Cutting a C₁₂H₁₂ non-Kekulé diradical with one hexagon into fragments: lower bounds in the Hubbard model

The molecule is C₁₂H₁₂, with the SMILES [CH2]C([CH2])=C(C=C)c1ccccc1. Its 12 carbons, numbered in that order, have one π orbital each, and the 12 bonds are 1–2–3, 4–5–6, 7–8–9–10–11–12, 2–4, 4–7 and 7–12. The Hamiltonian is H = −t Σ hᵢⱼ + U Σ nᵢ↑nᵢ↓, where hᵢⱼ = Σσ (c†ᵢσ cⱼσ + h.c.) hops along a bond. Here t = 1 and U = 12, so energies are in units of t.

We bound E₀, the lowest energy of this finite lattice model with 12 π electrons, using interacting pieces of at most six atoms.

Bounds are rounded outwards (lower ones down, upper ones up). Gaps and percentages come from the printed numbers.

From above, the best determinant found, with Sᶻ = 1, gives −1.982 and a Lanczos vector of spin 1 over 853,776 determinants gives E₀ ≤ −2.644, with a hopping energy of −5.16. For a lower bound, put xᵢ = nᵢ − 1 and qᵢ = xᵢ²/2. Since Σxᵢ = 0, the on-site terms equal 12Σqᵢ. If H is cut into pieces, E₀ is at least the sum of their lowest eigenvalues, each taken over all electron numbers N and spins S (Anderson's bound).

Start with the stars (an atom and its neighbours). A piece that lies inside a larger one is dropped. Each term is shared equally among those of the nine pieces that contain it. Like pieces share a row.

piece | how many | N, S | energy ≥
−(h₁₂ + h₂₃) − (1/2)h₂₄ + 12(q₁ + q₃) + 6q₂ + 3q₄ | 1 | 4, 1 | −0.7184
−(1/2)(h₂₄ + h₄₅ + h₄₇) + 6(q₂ + q₅) + 3(q₄ + q₇) | 1 | 4, 1 | −0.4851
−(1/2)h₄₅ − h₅₆ + 3q₄ + 6q₅ + 12q₆ | 1 | 3, 1/2 | −0.5005
−(1/2)(h₄₇ + h₇₈ + h₇,₁₂) + 3(q₄ + q₇) + 4(q₈ + q₁₂) | 1 | 4, 1 | −0.5516
−(1/2)(h₇₈ + h₈₉) + 3q₇ + 4(q₈ + q₉) | 2 | 3, 1/2 | −0.3773
−(1/2)(h₈₉ + h₉,₁₀) + 4(q₈ + q₉ + q₁₀) | 3 | 3, 1/2 | −0.3539

So E₀ ≥ −0.7184 − 0.4851 − 0.5005 − 0.5516 − 2×0.3773 − 3×0.3539 = −4.0719. The pieces' ground states disagree: ⟨h₇₈⟩ is 0.63 in {4, 7, 8, 12} but 0.79 in {7, 8, 9} (the symmetry-averaged trial state has 0.42), and ⟨q₄⟩ is 0.011 in {1, 2, 3, 4} but 0.055 in {2, 4, 5, 7} (the trial state has 0.022). Moving a little of a term to the piece where it contributes the higher energy raises the sum.

The next table tunes the shares, then adds a free-electron piece that spans the whole graph (its minimum is −Σ|one-electron levels|), and then lets overlapping pieces trade terms Sᵢ·Sⱼ, xᵢxⱼ and longer hops that cancel in the sum. A linking piece is a bond that those rings miss, with its neighbours if that makes at most six.

pieces | how many | atoms in each | equal | tuned | free piece | trades | gap/hopping energy | seconds
bonds | 12 | 2 | −7.553 | −7.267 | −7.267 | −7.267 | 90% | 1.1
stars | 9 | 3–4 | −4.072 | −3.106 | −3.106 | −3.045 | 7.8% | 2.4
connected triples | 15 | 3 | −4.539 | −3.655 | −3.655 | −3.617 | 19% | 4.4
hexagons with linking pieces | 4 | 5–6 | −3.508 | −2.814 | −2.814 | −2.758 | 2.2% | 29
connected sets of four | 21 | 4 | −4.473 | −2.981 | −2.981 | −2.900 | 5.0% | 15
bonds with all their neighbours | 9 | 4–6 | −3.989 | −2.888 | −2.888 | −2.816 | 3.3% | 20

For the hexagons with linking pieces, the three steps remove 80%, 0% and 6% of the equal shares' gap.

Here is a whole certificate on the hexagons with linking pieces, with the shares from the column “tuned” rounded. A piece's slack is its mean in the trial state less its bound.

piece | copies | N, S | energy ≥ | slack
−(h₁₂ + h₂₃) − 0.7h₂₄ − 0.1(h₄₅ + h₄₇) + 12(q₁ + q₂ + q₃) + 3.4q₄ | 1 | tie, 5 to 7 electrons | −0.637 | 0.025
−0.1(h₂₄ + h₄₇) − 0.7h₄₅ − h₅₆ + 3.4q₄ + 11.9q₅ + 12q₆ + 0.2q₇ | 1 | 5, 1/2 | −0.467 | 0.025
−0.2(h₂₄ + h₄₅) − 0.8h₄₇ − 0.5(h₇₈ + h₇,₁₂) + 5.2q₄ + 0.1q₅ + 12.1q₇ + 0.7(q₈ + q₁₂) | 1 | 6, 0 | −0.512 | 0.098
−0.5(h₇₈ + h₇,₁₂) − (h₈₉ + h₉,₁₀ + h₁₀,₁₁ + h₁₁,₁₂) − 0.3q₇ + 11.3(q₈ + q₁₂) + 12(q₉ + q₁₀ + q₁₁) | 1 | 6, 0 | −1.208 | 0.031

So E₀ ≥ −0.637 − 0.467 − 0.512 − 1.208 = −2.824. The slacks add up to 0.179, which is this certificate's gap up to rounding, and 55% of that lies in the piece on {2, 4, 5, 7, 8, 12}. The best entry in the table of all the cuts gives −2.758 ≤ E₀ ≤ −2.644.